Delsarte–Yudin and Cohn–Woo three-point bounds for 16 axes on ℝP² with the Gaussian core exp(−5r²)

N = 16 undirected axes in ℝ³ act as classical particles. Two at an angle θ have the distance r = sin θ. The energy E sums exp(−5r²) over all 120 pairs, and E₀ is its minimum.

Bounds are rounded outwards (lower ones down, upper ones up). The percentages that pairs and triples leave or close come from the printed bounds.

With t = cos²θ, a pair has f(t) = exp(5t − 5). The zonal polynomials of ℝP² are P₁ = (3t − 1)/2, P₂ = (35t² − 30t + 3)/8, P₃ = (231t³ − 315t² + 105t − 5)/16, P₄ = (6435t⁴ − 12012t³ + 6930t² − 1260t + 35)/128, P₅ = (46189t⁵ − 109395t⁴ + 90090t³ − 30030t² + 3465t − 63)/256, … By the addition theorem, each structure factor S_k = 1 + (1/8) Σ_pairs P_k(t) is a sum of squares. For h = Σ c_k P_k,
E = 128 c₀ − 8 h(1) + Σ_pairs (f − h) + 8 Σ_(k≥1) c_k S_k,
so E₀ ≥ 128 c₀ − 8 h(1) if h ≤ f and c₁, c₂, … ≥ 0.

Where should h touch f? The uniform moments are ⟨t^j⟩ = 1/3, 1/5, 1/7, 1/9, 1/11, … If S₁ to S_m vanished, a particle's 15 partners would have Σ t^j = 16⟨t^j⟩ − 1 = 13/3, 11/5, 9/7, 7/9, 5/11, … up to j = m. Rule m, the Gauss or Radau quadrature for these sums, puts w partners at each root t of a polynomial. As f's derivatives are nonnegative, its Hermite interpolant there is an h ≤ f. Each has c_k ≥ 0, and proves E₀ ≥ 8 Σ w f. The last column is the rule's own 1 + Σ w P_(m+1)(t), which no real configuration can make negative. All entries are calculated from the unrounded t and w.
m | polynomial | t (w) | f(t) | lower bound | S_(m+1)
1 | 45t − 13 | 0.289 (15) | 0.02857 | 3.42 | −4.1
2 | t(65t − 33) | 0 (6.46), 0.508 (8.54) | 0.006738, 0.08530 | 6.17 | −2.4
3 | 175t² − 120t + 9 | 3/35 (9.07), 3/5 (5.93) | 0.01034, 0.1353 | 7.1667 | −0.47
4 | t(189t² − 140t + 15) | 0 (2.28), 0.130 (7.15), 0.611 (5.57) | 0.006738, 0.01290, 0.1428 | 7.2297 | 3.5
At m = 5, 231t³ + 315t² − 315t + 25 has a root outside (0, 1). Rule 4 has S₆ = 1.7, S₇ = −1.7, S₈ = 2.0, S₉ = 0.22, S₁₀ = 2.9. Imposing S_k ≥ 0 up to k = 18 gives 7.23644.

For an explicit h of degree 4, round the nodes to 0, 0.1, 0.1, 0.6, 0.6 (doubled where h is tangent). Calculated unrounded and shown to 6 decimals, f's divided differences are
order 0: 0.006738, 0.011109, 0.011109, 0.135335, 0.135335
order 1: 0.04371, 0.055545, 0.248453, 0.676676
order 2: 0.118345, 0.385815, 0.856448
order 3: 0.445784, 0.941265
order 4: 0.825802
h = 0.006738 + 0.04371t + 0.118345t(t − 0.1) + 0.445784t(t − 0.1)² + 0.825802t(t − 0.1)²(t − 0.6)
= 0.006738 + 0.031379t + 0.136542t² − 0.214858t³ + 0.825802t⁴
= 0.105568 + 0.330288 P₁ + 0.241433 P₂ + 0.091888 P₃ + 0.016426 P₄.
Here f − h = t(t − 0.1)²(t − 0.6)² f⁽⁵⁾(ξ)/120 ≥ 0, h(1) = 0.7856 and E₀ ≥ 7.227.

Could real particles follow rule 4? Call its shells A, B, C. The polynomials ℓ_a = Σ ℓ_ak P_k that are 1 on shell a and 0 on the others are 0.4089 + 0.9778 P₁ + 2.88 P₂, 0.0576 − 2.6284 P₁ − 3.6582 P₂, 0.5335 + 1.6506 P₁ + 0.7782 P₂. Sums of their products would be uniform averages, so a pair in shell c, at t, would carry 16 Σ ℓ_ak ℓ_bk P_k(t)/n_k − ℓ_a(1)δ_bc − ℓ_b(1)δ_ac triangles with the other sides a and b, where n_k = 1, 5, 9 counts harmonics. The table uses the unrounded t and ℓ, and takes each triangle on one of its sides.
ab on c | Gram determinant (best signs) | count
AA on A | 1 | −1.858
AB on A | 0.87 | 3.694
AC on A | 0.389 | −0.56
BB on A | 0.74 | −2.078
BC on A | 0.259 | 5.535
CC on A | −0.222 | 0.598
BB on B | 0.704 | 4.853
BC on B | 0.332 | 1.96
CC on B | 0.089 | 1.852
CC on C | 0.122 | 1.952
The count is negative for AA on A, AC on A and BB on A. The count is positive, although a negative determinant forbids the triangle, for CC on A.

For three distinct particles x, y, z let u = x·y, v = x·z, p = y·z − uv and q = (1 − u²)(1 − v²). The zonal polynomials of the azimuths about x become Q₀ = 1, Q₁ = p, Q₂ = 2p² − q, Q₃ = 4p³ − 3pq, Q₄ = 8p⁴ − 8p²q + q², Q₅ = 16p⁵ − 20p³q + 5pq², … Averaged over triples, for i, j of the parity of k, M_k[i, j] = 14⟨u^i v^j Q_k⟩ + ⟨u^(i+j) (1 − u²)^k⟩ is positive semidefinite, by the same addition theorem, and the Gram determinant requires q ≥ p². A semidefinite program adds this up to total degree D, and interval arithmetic verifies its bound.
D | moments | nearest shells t (w) with w > 0.06, uncertified | lower bound | seconds
16 | 63 | 5×10⁻⁵ (0.7), 0.05 (2.4), 0.09 (4.4), 0.23 (2.2), 0.61 (5.4) | 7.23841 | 2.5
20 | 107 | …, 0.05 (4.9), 0.16 (4), 0.44 (0.4), 0.6 (4.3), 0.65 (1) | 7.24406 | 5.3
24 | 168 | 0.04 (3.8), 0.11 (3.7), 0.2 (1.9), 0.56 (1.9), 0.63 (3.8) | 7.245354 | 120

The best of 1000 numerical descents has, numerically, the point group Ih, 2 kinds of site (10 + 6) and the Delaunay coordinations 5 (×6), 6 (×10). Its pairs lie at t = 0.035 (×30), 1/9 (×30), 1/5 (×15), 5/9 (×15), 0.631 (×30), where f = 0.008034, 0.01174, 0.01832, 0.1084, 0.1584 (at the unrounded t). Its verified energy gives 7.245354 ≤ E₀ ≤ 7.245641. Random positions average 13.885, so the correlation energy (the amount that the upper bound saves) is 6.639. Pairs alone leave 0.14% of the correlation energy. Triples close 21.4% of that at D = 16, 82.8% at D = 20 and 96.9% at D = 24, leaving 0.0043%. About 100% of that remainder is lost in verifying the solver's answer.

At D = 20 the gain over pairs (uncertified) falls to 93% without M₀, 20% without M₁, 34% without M₂, 30% without M₃, 92% without M₄ and 86% without M₅. It stays above 95% without q ≥ p². These tests don't cover the other constraints. At D = 24, no pair's slack can exceed the gap, so interval bounds on it show that a ground state has every r ≥ 0.5.